Sums of squares for a spin-½ chain with XXZ, ZXX and YY terms

Each site n ∈ ℤ has a spin ½, with Pauli matrices Xₙ, Yₙ, Zₙ, and

H = Σₙ [XₙXₙ₊₁Zₙ₊₂ + ZₙXₙ₊₁Xₙ₊₂ + YₙYₙ₊₁].

Bound the ground-state energy per site, e, by writing H as a constant plus squares.

Bounds are rounded outwards (lower ones down, upper ones up), but values after ≈ are rounded to the nearest. Gaps come from the printed numbers, unless stated otherwise.

Term by term, e ≥ −3. Anticommuting terms do better, with a term shared among its translates where that helps: (X₁X₂Z₃ + Y₃Y₄)² = 2 and ((1/3)Z₁X₂X₃ + (1/3)Z₂X₃X₄ + (1/3)Z₃X₄X₅)² = 1/3, so e ≥ −√2 − √(1/3) ≥ −1.992.

A square A†A has a nonnegative mean, and a Pauli string's lies in [−1, 1]. Write ≃ for equality once summed over translates.
A = 9 + 6Y₁Y₂ − Y₂Y₃ + 2Z₁X₂X₃ + 3X₂X₃Z₄ + 5Z₂X₃X₄ has A†A = 156 + 108Y₁Y₂ − 18Y₂Y₃ − 12Y₁Y₃ + 30Y₂Y₄ + 12Z₁Z₄ + 24X₁Z₂X₃ + 36Z₁X₂X₃ + 4Z₁Z₂Z₃ + 54X₂X₃Z₄ − 10X₂Z₃X₄ + 90Z₂X₃X₄ + 6Z₂Z₃Z₄ ≃ 156 + 90Y₁Y₂ + 18Y₁Y₃ + 12Z₁Z₄ + 54X₁X₂Z₃ + 14X₁Z₂X₃ + 126Z₁X₂X₃ + 10Z₁Z₂Z₃.
B = 6 + 4Y₁Y₂ − Y₂Y₃ + 3X₁X₂Z₃ − 2Z₁X₂X₃ + 5X₂X₃Z₄ has B†B = 91 + 48Y₁Y₂ − 12Y₂Y₃ − 20Y₁Y₃ − 20Z₁Z₄ + 36X₁X₂Z₃ − 22X₁Z₂X₃ − 24Z₁X₂X₃ − 28Z₁Z₂Z₃ + 60X₂X₃Z₄ + 10Z₂Z₃Z₄ ≃ 91 + 36Y₁Y₂ − 20Y₁Y₃ − 20Z₁Z₄ + 96X₁X₂Z₃ − 22X₁Z₂X₃ − 24Z₁X₂X₃ − 18Z₁Z₂Z₃.
The summand of H is then ≃ (5/558) A†A + (1/186) B†B − 117/62 − (5/93) Y₁Y₃ − (2/279) X₁Z₂X₃ + (2/279) Z₁Z₂Z₃, so e ≥ −117/62 − 5/93 − 2/279 − 2/279 = −1091/558 ≈ −1.9552.

A better choice:
C = 11 + 9Y₁Y₂ − 3Y₂Y₃ + X₁X₂Z₃ + Z₁X₂X₃ + 5X₂X₃Z₄ + 5Z₂X₃X₄ has C†C = 263 + 198Y₁Y₂ − 66Y₂Y₃ − 52Y₁Y₃ + 50Y₂Y₄ + 10Z₁Z₄ + 22X₁X₂Z₃ + 12X₁Z₂X₃ + 22Z₁X₂X₃ − 12Z₁Z₂Z₃ + 110X₂X₃Z₄ − 30X₂Z₃X₄ + 110Z₂X₃X₄ + 30Z₂Z₃Z₄ + 10X₁Y₂Y₃X₄ ≃ 263 + 132Y₁Y₂ − 2Y₁Y₃ + 10Z₁Z₄ + 132X₁X₂Z₃ − 18X₁Z₂X₃ + 132Z₁X₂X₃ + 18Z₁Z₂Z₃ + 10X₁Y₂Y₃X₄.
D = 11 + 2Y₂Y₃ + 4Y₃Y₄ + X₁X₂Z₃ + 5Z₁X₂X₃ − 2X₂X₃Z₄ + 3Z₂X₃X₄ + 4Z₃X₄X₅ has D†D = 196 + 44Y₂Y₃ + 88Y₃Y₄ + 10Y₁Y₃ + 4Y₂Y₄ − 20Z₁Z₄ + 22X₁X₂Z₃ + 4X₁Z₂X₃ + 110Z₁X₂X₃ − 20Z₁Z₂Z₃ − 44X₂X₃Z₄ − 4X₂Z₃X₄ + 66Z₂X₃X₄ − 16Z₂Z₃Z₄ + 32X₃Z₄X₅ + 88Z₃X₄X₅ + 6X₁Y₂Y₃X₄ − 16X₂Y₃Y₄X₅ + 8X₁X₂X₄X₅ ≃ 196 + 132Y₁Y₂ + 14Y₁Y₃ − 20Z₁Z₄ − 22X₁X₂Z₃ + 32X₁Z₂X₃ + 264Z₁X₂X₃ − 36Z₁Z₂Z₃ − 10X₁Y₂Y₃X₄ + 8X₁X₂X₄X₅.
E = 11 + 2Y₂Y₃ + 4Y₃Y₄ + 6X₁X₂Z₃ + 4X₂X₃Z₄ − 2Z₂X₃X₄ + 5X₃X₄Z₅ − Z₃X₄X₅ has E†E = 223 + 44Y₂Y₃ + 88Y₃Y₄ − 10Y₃Y₅ − 20Z₂Z₅ + 132X₁X₂Z₃ + 24X₁Z₂X₃ + 88X₂X₃Z₄ + 24X₂Z₃X₄ − 44Z₂X₃X₄ + 110X₃X₄Z₅ − 8X₃Z₄X₅ − 22Z₃X₄X₅ − 40Z₃Z₄Z₅ − 24X₁Y₂Y₃X₄ − 8X₂Y₃Y₄X₅ − 12X₁X₂X₄X₅ ≃ 223 + 132Y₁Y₂ − 10Y₁Y₃ − 20Z₁Z₄ + 330X₁X₂Z₃ + 40X₁Z₂X₃ − 66Z₁X₂X₃ − 40Z₁Z₂Z₃ − 32X₁Y₂Y₃X₄ − 12X₁X₂X₄X₅.
The summand of H is then ≃ 0.00502 C†C + 0.00148 D†D + 0.00107 E†E − 1.84895 + 0.00076 Y₁Y₂ + 0.00002 Y₁Y₃ + 0.0008 Z₁Z₄ + 0.01682 X₁X₂Z₃ + 0.0002 X₁Z₂X₃ + 0.01726 Z₁X₂X₃ + 0.00572 Z₁Z₂Z₃ − 0.00116 X₁Y₂Y₃X₄ + 0.001 X₁X₂X₄X₅, so e ≥ −1.89269, after subtracting the sizes of the leftover strings.

Matrix-product states of bond dimension χ give e ≤ −1.464 (χ = 2), −1.577 (χ = 4), −1.628 (χ = 8), −1.636 (χ = 16) and −1.639 (χ = 32). From its unrounded means, the best has ⟨C†C⟩ = 32.3, ⟨D†D⟩ = 23.9 and ⟨E†E⟩ = 28. With their weights these contribute 0.162 + 0.035 + 0.030 = 0.227 to its excess of about 0.254 over −1.89269, and the leftover strings the rest. The best product state found has −1.000, which puts the correlation energy at about 0.639. Gaps to −1.639 below are fractions of that.

A semidefinite program finds the best squares built from all strings, of limited length, in a window of sites, with leftover terms of H bounded by their size:

most factors | most sites spanned | window | strings | e ≥ | gap | time
1 | 1 | 4 | 13 | −3 | 213% | 0.01 s
1 | 1 | 12 | 37 | −3 | 213% | 0.01 s
2 | 2 | 4 | 40 | −2.122 | 76% | 0.02 s
2 | 2 | 10 | 112 | −1.975 | 53% | 0.04 s
2 | 3 | 6 | 100 | −1.875 | 37% | 0.03 s
3 | 3 | 4 | 112 | −1.869 | 36% | 0.03 s
3 | 3 | 6 | 208 | −1.869 | 36% | 0.06 s
2 | 3 | 10 | 184 | −1.823 | 29% | 0.07 s
3 | 3 | 8 | 304 | −1.749 | 17% | 0.2 s
3 | 3 | 12 | 496 | −1.716 | 12% | 1 s
3 | 4 | 6 | 397 | −1.869 | 36% | 0.2 s
4 | 4 | 6 | 640 | −1.869 | 36% | 0.8 s
4 | 4 | 8 | 1024 | −1.732 | 15% | 11 s

So −1.716 ≤ e ≤ −1.639. The lower bound comes from the row (3, 3, 12), by a separate certificate that is not printed. The row (3, 3, 8) falls from −1.749 to −1.756 when the squares may not use Zₙ anywhere, −1.755 without Xₙ, −1.755 without XₙXₙ₊₁, −1.755 without ZₙZₙ₊₁, −1.752 without XₙYₙ₊₁, −1.752 without YₙXₙ₊₁ and −1.751 without ZₙYₙ₊₁. Dropping Yₙ alone widens its unrounded gap by under 2%. Other strings, which it uses no more than these, were not tested.

uncertified mean | best row's optimum | trial state
XₙXₙ₊₁Zₙ₊₂ | −0.499 | −0.459
ZₙXₙ₊₁Xₙ₊₂ | −0.499 | −0.459
YₙYₙ₊₁ | −0.718 | −0.721
YₙYₙ₊₂ | 0.470 | 0.474
ZₙZₙ₊₃ | 0.197 | 0.154
XₙZₙ₊₁Xₙ₊₂ | 0.498 | 0.456
ZₙZₙ₊₁Zₙ₊₂ | −0.487 | −0.456
XₙYₙ₊₁Yₙ₊₂Xₙ₊₃ | 0.186 | 0.154
XₙXₙ₊₁Xₙ₊₃Xₙ₊₄ | 0.196 | 0.150